Which occupied and virtual blocks of T1 and T2 matter: 10 electrons in 8 orbitals of adenine with its N1–H12 bond stretched to 1.40 Å

Adenine (C₅H₅N₅, SMILES Nc1ncnc2[nH]cnc12, with its heavy atoms numbered from the left), with its N1–H12 bond stretched from 1.00 to 1.40 Å. Bond lengths in Å: N1–C2 1.34; N3–C4, C4–N5 1.32; N5–C6 1.33. We keep 10 electrons in 8 localized RHF/6-31G orbitals, and freeze the other 60. Filled in the mean field: 1 = σ(N1–C2), 2 = σ(N1–H12), 3 = sp(N5), 4 = π(C4–N5–C6), 5 = p(N1). Empty: 6 = σ*(N1–H12), 7 = π*(N3–C4–N5), 8 = σ*(N1–C2).

H = Σ h_pq E_pq + ½ Σ (pq|rs)(E_pq E_rs − δ_qr E_ps), where E_pq = a_p†a_q + b_p†b_q, and a and b annihilate up and down electrons. Our bounds are for this finite model, defined by these rounded integrals, with h_pq = h_qp, (pq|rs) = (qp|rs) = (rs|pq) and all others zero. Repulsion integrals under 5 were replaced by their mean field. All energies are in millihartree.
h11 = −4319, h22 = −3580, h33 = −2955, h44 = −2774, h55 = −3582, h66 = −2852, h77 = −2179, h88 = −3036, h12 = −211, h13 = 5, h16 = 16, h18 = −358, h23 = 2, h26 = −612, h28 = −66, h47 = −228, h57 = 26
(11|11) = 790, (11|22) = 448, (11|33) = 137, (11|44) = 165, (11|55) = 559, (11|66) = 409, (11|77) = 194, (11|88) = 715, (22|22) = 634, (22|33) = 109, (22|44) = 126, (22|55) = 490, (22|66) = 585, (22|77) = 151, (22|88) = 436, (33|33) = 744, (33|44) = 493, (33|55) = 124, (33|66) = 106, (33|77) = 366, (33|88) = 144, (44|44) = 481, (44|55) = 144, (44|66) = 122, (44|77) = 394, (44|88) = 174, (55|55) = 595, (55|66) = 438, (55|77) = 167, (55|88) = 530, (66|66) = 612, (66|77) = 146, (66|88) = 399, (77|77) = 473, (77|88) = 206, (88|88) = 704
(12|12) = 23, (15|15) = 59, (16|16) = 22, (18|18) = 169, (25|25) = 40, (26|26) = 172, (28|28) = 21, (34|34) = 42, (37|37) = 20, (47|47) = 90, (56|56) = 19, (58|58) = 27, (68|68) = 18
(11|12) = 19, (11|16) = −26, (11|18) = 45, (11|26) = 135, (11|28) = 35, (11|45) = −11, (11|47) = −12, (11|57) = −17, (11|68) = −5, (22|12) = 30, (22|16) = 28, (22|18) = 101, (22|26) = 66, (22|47) = −10, (22|57) = −16, (33|18) = −15, (33|26) = 7, (33|45) = 20, (33|47) = 124, (33|57) = 19, (44|18) = −20, (44|26) = 10, (44|28) = 6, (44|45) = 13, (44|47) = 71, (44|57) = 16, (55|12) = 24, (55|16) = −8, (55|18) = 111, (55|26) = 142, (55|28) = 7, (55|47) = −9, (55|57) = −20, (55|68) = −17, (66|12) = 16, (66|16) = 25, (66|18) = 93, (66|26) = −7, (66|28) = −5, (66|47) = −10, (66|57) = −14, (66|68) = −7, (77|18) = −24, (77|26) = 9, (77|28) = 7, (77|45) = 5, (77|47) = −33, (77|57) = 7, (88|12) = 13, (88|16) = −24, (88|18) = 19, (88|26) = 133, (88|28) = 28, (88|45) = −11, (88|47) = −13, (88|57) = −16, (88|68) = −8
(12|16) = 17, (12|18) = 18, (12|26) = 20, (12|28) = 15, (12|68) = 14, (15|25) = 25, (15|56) = 10, (15|58) = 25, (16|26) = −10, (16|28) = 11, (16|68) = 15, (18|26) = 55, (18|28) = −7, (18|45) = 7, (18|57) = −6, (18|68) = −16, (25|56) = 24, (25|58) = 12, (26|28) = 6, (26|57) = −6, (26|68) = −10, (28|68) = 16, (34|37) = 27, (45|47) = 8, (47|57) = 5, (56|58) = 6

We want the energy E of the lowest singlet to within 0.1, using only some blocks of the three-index conditions. A block takes each factor from one class of the mean field's orbitals: occupied (o), {1,2,3,4,5}; virtual (v), {6,7,8}. The variational 2-RDM (two-electron reduced density matrix) lower bound, or bootstrap, is a semidefinite program. Its unknowns are the one- and two-body moments (expectation values), and it minimizes ⟨H⟩ under conditions that the true state meets. The moments that it finds, the minimizer, need not be those of any state. They can be taken real, and averaged over spin rotations and the changes of orbitals' signs that leave H unchanged. We start with the sum rules ⟨N⟩ = 10, ⟨E_pq N⟩ = 10⟨E_pq⟩ and ⟨S²⟩ = 0, and with ⟨O†O⟩ ≥ 0 for every O that removes two electrons (the P condition), adds two (Q) or moves one (G). At each step we try further conditions, shortlist them, and from that list keep the cheapest that meets the target, or else the cheapest that gains at least three quarters as much as the best. A new block can be a matrix of its own, or share one with other blocks, which adds the entries between them. If it joins the last matrix that we kept, we count only the rise in cost.

For orbital 1, say, α1 = a1†a1, β1 = b1†b1, α1′ = 1 − α1, n1 = E11, m1 = 2 − n1, S1 is its spin, and d1 projects on double occupation. A configuration lists the number of electrons in each orbital. The upper bound comes from a truncated configuration-interaction (CI) trial state, here multireference CISD (up to two electrons moved from 22222000, 20222200 or 22202020), at −20376.942. Its main configurations, with their weights rounded down, are 22222000 95.8%, 20222200 2.3%, 22202020 0.79%, 02222002 0.43%, 11222101 0.14%, 22212010 0.09%. We build several such states with the help of full CI, which is affordable here, and pick one with a small error. Full CI also guides the search, by showing how much is left to gain. Numbers are computed in floating point unless they are called proved. Proved bounds are rounded outwards. Unproved energies and gains can be off by 1 in their last digit, as we round them so that they add up. Working uses the printed numbers, an expectation value given without working uses the unrounded moments, and a 0 may be a small number rounded.

Step 1. P, Q and G give −20378.414, which leaves a gap of 1.472. We show a few of the moments, rounded, in units of 10⁻⁵. We mostly pick ones that differ a lot from the trial state's, or that a test below depends on.
moment | meaning | trial state | minimizer
d8 | σ*(N1–C2) doubly occupied | 488 | 548
m2n8 | holes in σ(N1–H12) times electrons in σ*(N1–C2) | 269 | 713
m4n6 | holes in π(C4–N5–C6) times electrons in σ*(N1–H12) | 91 | 3162
n6n7 | electrons in σ*(N1–H12) times electrons in π*(N3–C4–N5) | 99 | 2997
S2·S8 | spin correlation of σ(N1–H12) and σ*(N1–C2) | 31 | 87
E81² | a pair from σ(N1–C2) to σ*(N1–C2) | −13417 | −13860
E61E82 | electrons from σ(N1–C2) to σ*(N1–H12) and from σ(N1–H12) to σ*(N1–C2) | 1199 | −358
Against the trial state, the minimizer changes the terms of H that move no electrons by +1.65. Among the others, it saves most on moving two electrons from σ(N1–C2) and σ(N1–H12) to σ*(N1–H12) and σ*(N1–C2) (−0.81), then a pair from σ(N1–C2) to σ*(N1–C2) (−0.75), then a pair from σ(N1–H12) to σ*(N1–H12) (−0.56).
With K = n6 + n7 + n8 electrons excited, ⟨K(K − 1)⟩/⟨K⟩ would be 1 for double excitations alone. It is 1.02 in the trial state and 1.89 in the minimizer, whose excitations come in larger bunches.

To find the numbered tests, we scan thousands of simple three-index inequalities at the minimizer, and pick a few that it breaks, favouring short ones with a large estimated gain.

Erdahl's T1 condition is ⟨O†O + OO†⟩ ≥ 0 for any sum O of products of three annihilators. The three-body terms cancel.
(1) This tests the spins and occupations of σ(N1–C2), σ(N1–H12) and σ*(N1–C2) with the T1 operators u = a1a2b8 and v = a1b2a8, writing (u,v) for ⟨u†v + vu†⟩.
(u,u) = ⟨α1α2β8 + α1′α2′β8′⟩ = ⟨β8 + α1′α2′ − α1′β8 − α2′β8⟩ = 603 + 61 − 514 − 207 = −57, which is already impossible
(v,v) = ⟨α1β2α8 + α1′β2′α8′⟩ = ⟨α8 + α1′β2′ − α1′α8 − β2′α8⟩ = 603 + 158 − 575 − 207 = −21, which is already impossible
(u,v) = ⟨−a2†b8†b2a8⟩ = 58
For O = u − v, (O,O) = −57 + (−21) − 2(58) = −194, which is impossible. The trial state gives 100.

T2 is like T1, but for products of a creator followed by two annihilators.
(2) This tests the spins and occupations of σ(N1–C2), σ(N1–H12) and σ*(N1–C2) with the T2 operators u = b8†a1a8 and v = b2†a1a2.
(u,u) = ⟨α1α8β8′ + α1′α8′β8⟩ = ⟨α8 − α1′α8 + α1′β8 − α8β8⟩ = 603 − 575 + 514 − 548 = −6, which is already impossible
(v,v) = ⟨α1α2β2′ + α1′α2′β2⟩ = ⟨β2′ + α1′α2′ − α1′β2′ − α2′β2′⟩ = 2643 + 61 − 158 − 2505 = 41
(u,v) = ⟨−a2†b8†b2a8⟩ = 58
For O = 2u − v, (O,O) = 4(−6) + 41 − 4(58) = −215, which is impossible. The trial state gives 80.

A condition's cost is its number of Lagrange multipliers: one for an equation or inequality, and r(r + 1)/2 for each spin block with r rows, which makes 6304 for P, Q and G. Its least eigenvalue is that of its matrix at the current minimizer, in the moments' units, with a row for each distinct product of operators. Its gain is the rise in the bound when we add it and solve again.
condition | cost | least eigenvalue | gain
T1 on ooo | 875 | 96684 | 0.000
T1 on oov | 3315 | −128 | 0.332
T1 on ovv | 1155 | −64 | 0.139
T1 on vvv | 37 | 96716 | 0.000
T2 on o†oo | 9150 | −24 | 0.015
T2 on o†ov | 14175 | −116 | 0.340
T2 on o†vv | 1155 | 96506 | 0.000
T2 on v†oo | 3315 | 96595 | 0.000
T2 on v†ov | 5130 | −170 | 0.472
T2 on v†vv | 423 | −6.5 | 0.000
We keep T2 on v†ov, and the gap falls to 1.000.

Step 2. The unit is now 10⁻⁴.
moment | meaning | trial state | minimizer
m2n7 | holes in σ(N1–H12) times electrons in π*(N3–C4–N5) | 10 | 310
m4n6 | holes in π(C4–N5–C6) times electrons in σ*(N1–H12) | 9 | 327
n6n7 | electrons in σ*(N1–H12) times electrons in π*(N3–C4–N5) | 10 | 336
E61E82 | electrons from σ(N1–C2) to σ*(N1–H12) and from σ(N1–H12) to σ*(N1–C2) | 120 | 52
E81E68 | electrons from σ(N1–C2) to σ*(N1–C2) and from σ*(N1–C2) to σ*(N1–H12) | 4 | 12
⟨K(K − 1)⟩/⟨K⟩ is 1.87, against 1.02 in the trial state.

(3) This tests the amplitude for moving a pair from σ(N1–H12) to σ*(N1–H12) with the T1 operators u = a2b2a7 and v = a6b6a7.
(u,u) = ⟨α2β2α7 + α2′β2′α7′⟩ = ⟨α7 + α2′β2′ − α2′α7 − β2′α7⟩ = 91 + 249 − 78 − 77 = 185
(v,v) = ⟨α6β6α7 + α6′β6′α7′⟩ = ⟨1 − α6 − β6 − α7 + α6β6 + α6α7 + β6α7⟩ = 10000 − 275 − 275 − 91 + 262 + 84 + 84 = 9789
(u,v) = ⟨a6†b6†b2a2⟩ = −1549
For O = 6u + v, (O,O) = 36(185) + 9789 + 12(−1549) = −2139, which is impossible. The trial state gives 3068.

(4) This tests the amplitude for moving an electron from σ(N1–C2) to σ*(N1–H12) with the T2 operators u = b2†a1a8, v = b8†a1a8 and w = b8†a6a8.
(u,u) = ⟨α1β2′α8 + α1′β2α8′⟩ = ⟨α1′ − α1′β2′ − α1′α8 + β2′α8⟩ = 59 − 14 − 55 + 12 = 2
(v,v) = ⟨α1α8β8′ + α1′α8′β8⟩ = ⟨α8 − α1′α8 + α1′β8 − α8β8⟩ = 60 − 55 + 49 − 51 = 3
(w,w) = ⟨α6α8β8′ + α6′α8′β8⟩ = ⟨β8 + α6α8 − α6β8 − α8β8⟩ = 60 + 10 − 15 − 51 = 4
(u,v) = ⟨b8†b2α1′ − b8†b2α8⟩ = 2 − 1 = 1
(u,w) = ⟨−a1†b8†b2a6⟩ = 4
(v,w) = ⟨a6†a1α8 − a6†a1β8⟩ = −2 − 3 = −5
For O = u − v − w, (O,O) = 2 + 3 + 4 − 2(1) − 2(4) + 2(−5) = −11, which is impossible. The trial state gives 2.

From here on we list a block on its own only if its least eigenvalue is negative, and among the six lowest for single blocks. We try only a few shared matrices: up to five that add a block to the last matrix that we kept and, from step 3, up to two that pair new blocks of the other type, T1 or T2. Where there are more to choose from, we compare their least eigenvalues, and favour low ones. We solve with 14 conditions, and list 9.
condition | cost | least eigenvalue | gain
T1 on oov | 3315 | −2.4 | 0.053
T1 on ovv | 1155 | −1.9 | 0.004
T2 on o†oo | 9150 | −2.0 | 0.011
T2 on o†ov | 14175 | −5.2 | 0.119
T2 on v†ov and o†oo in one matrix | 22650 | −4.4 | 0.346
T2 on v†ov and o†ov in one matrix | 31050 | −7.5 | 0.450
T2 on v†ov and o†vv in one matrix | 5880 | −75 | 0.227
T2 on v†ov and v†oo in one matrix | 11415 | −2.0 | 0.098
T2 on v†ov and v†vv in one matrix | 3258 | −4.9 | 0.077
The last addition has cut the gain of T1 on ovv from 0.139 to 0.004. We keep T2 on v†ov and o†oo in one matrix, and the gap falls to 0.654.

Step 3.
moment | meaning | trial state | minimizer
d6 | σ*(N1–H12) doubly occupied | 253 | 260
m2n6 | holes in σ(N1–H12) times electrons in σ*(N1–H12) | 1008 | 1031
m4n6 | holes in π(C4–N5–C6) times electrons in σ*(N1–H12) | 9 | 268
n6n7 | electrons in σ*(N1–H12) times electrons in π*(N3–C4–N5) | 10 | 275
E61E82 | electrons from σ(N1–C2) to σ*(N1–H12) and from σ(N1–H12) to σ*(N1–C2) | 120 | 50
⟨K(K − 1)⟩/⟨K⟩ is 1.74, against 1.02 in the trial state.

(5) This tests the amplitude for moving an electron from σ(N1–C2) to σ*(N1–H12) with the T2 operators u = b1†a2a6, v = b6†a2a6 and w = b6†a6a8.
(u,u) = ⟨β1′α2α6 + β1α2′α6′⟩ = ⟨α2′ − β1′α2′ + β1′α6 − α2′α6⟩ = 264 − 16 + 18 − 262 = 4
(v,v) = ⟨α2α6β6′ + α2′α6′β6⟩ = ⟨α6 − α2′α6 + α2′β6 − α6β6⟩ = 272 − 262 + 253 − 260 = 3
(w,w) = ⟨α6β6′α8 + α6′β6α8′⟩ = ⟨β6 − α6β6 + α6α8 − β6α8⟩ = 272 − 260 + 11 − 16 = 7
(u,v) = ⟨b6†b1α2′ − b6†b1α6⟩ = 1 − (−4) = 5
(u,w) = ⟨a8†b1†b6a2⟩ = −2
(v,w) = ⟨−a8†a2α6 + a8†a2β6⟩ = −(−2) + 3 = 5
For O = 2u − 2v + w, (O,O) = 4(4) + 4(3) + 7 − 8(5) + 4(−2) − 4(5) = −33, which is impossible. The trial state gives 5.9.

We solve with 14 conditions, and list 8.
condition | cost | least eigenvalue | gain
T1 on oov | 3315 | −0.02 | 0.000
T2 on o†ov | 14175 | −0.06 | 0.000
T2 on v†ov, o†oo and o†ov in one matrix | 53550 | −9.1 | 0.326
T2 on v†ov, o†oo and o†vv in one matrix | 12255 | −93 | 0.169
T2 on v†ov, o†oo and v†oo in one matrix | 22290 | −3.5 | 0.111
T2 on v†ov, o†oo and v†vv in one matrix | 7083 | −5.4 | 0.106
T1 on ooo and ovv in one matrix | 3980 | −41 | 0.051
T1 on oov and vvv in one matrix | 3982 | −33 | 0.010
We keep T2 on v†ov, o†oo and o†ov in one matrix, and the gap falls to 0.328.

Step 4.
moment | meaning | trial state | minimizer
m2n7 | holes in σ(N1–H12) times electrons in π*(N3–C4–N5) | 10 | 88
m4n6 | holes in π(C4–N5–C6) times electrons in σ*(N1–H12) | 9 | 92
n6n7 | electrons in σ*(N1–H12) times electrons in π*(N3–C4–N5) | 10 | 95
E62² | a pair from σ(N1–H12) to σ*(N1–H12) | −3070 | −3084
E61E82 | electrons from σ(N1–C2) to σ*(N1–H12) and from σ(N1–H12) to σ*(N1–C2) | 120 | 86
Against the trial state, the minimizer changes the terms of H that move no electrons by +0.77. Among the others, it saves most on moving two electrons from σ(N1–C2) and σ(N1–H12) to σ*(N1–H12) and σ*(N1–C2) (−0.37), then a pair from σ(N1–H12) to σ*(N1–H12) (−0.25).
⟨K(K − 1)⟩/⟨K⟩ is 1.24, against 1.02 in the trial state.

We solve with 12 conditions, and list 5.
condition | cost | least eigenvalue | gain
T2 on v†ov, o†oo, o†ov and o†vv in one matrix | 20130 | −12 | 0.190
T2 on v†ov, o†oo, o†ov and v†oo in one matrix | 35790 | −6.3 | 0.165
T2 on v†ov, o†oo, o†ov and v†vv in one matrix | 11808 | −0.26 | 0.022
T1 on ooo and ovv in one matrix | 3980 | −1.2 | 0.038
T1 on oov and vvv in one matrix | 3982 | −0.81 | 0.005
We keep T2 on v†ov, o†oo, o†ov and o†vv in one matrix, and the gap falls to 0.138.

Step 5. The unit is now 10⁻⁵.
moment | meaning | trial state | minimizer
m5 | holes in p(N1) | 116 | 132
n6n7 | electrons in σ*(N1–H12) times electrons in π*(N3–C4–N5) | 99 | 126
S6·S7 | spin correlation of σ*(N1–H12) and π*(N3–C4–N5) | 0 | −5
E81² | a pair from σ(N1–C2) to σ*(N1–C2) | −13417 | −13469
E81E62 | electrons from σ(N1–C2) to σ*(N1–C2) and from σ(N1–H12) to σ*(N1–H12) | −7188 | −7299

We solve with 10 conditions, and list 4.
condition | cost | least eigenvalue | gain
T2 on v†ov, o†oo, o†ov, o†vv and v†oo in one matrix | 39615 | −8.6 | 0.048
T2 on v†ov, o†oo, o†ov, o†vv and v†vv in one matrix | 13158 | −4.2 | 0.039
T1 on ooo and ovv in one matrix | 3980 | −1.6 | 0.006
T1 on ovv and vvv in one matrix | 1567 | −0.30 | 0.000
We keep T2 on v†ov, o†oo, o†ov, o†vv and v†vv in one matrix, and the gap falls to 0.099.

T2′ extends T2 by letting each of its two squares add its own single annihilators, on any of the same orbitals, to O.
These five additions cost 114618, and meet the target. For comparison, P, Q and G would leave 0.466 with all of T1 at a cost of 15792, or 0.060 with all of T2′ at a cost of 164856.

For the conditions that we kept, the Lagrange multipliers write H as a constant plus terms with nonnegative expectation values (a sum-of-squares certificate, too long to print). Rounding them and the trial state, checking in exact arithmetic and rounding the result outwards proves −20377.042 ≤ E ≤ −20376.942.
Evaluating the certificate in the trial state shows where the remaining gap is, rounded so as to add up: 0.008 in P, 0.009 in Q, 0.029 in G and 0.053 in T2 on v†ov, o†oo, o†ov, o†vv and v†vv in one matrix. Full CI gives −20376.994, so 0.052 of the gap is the trial state's own error.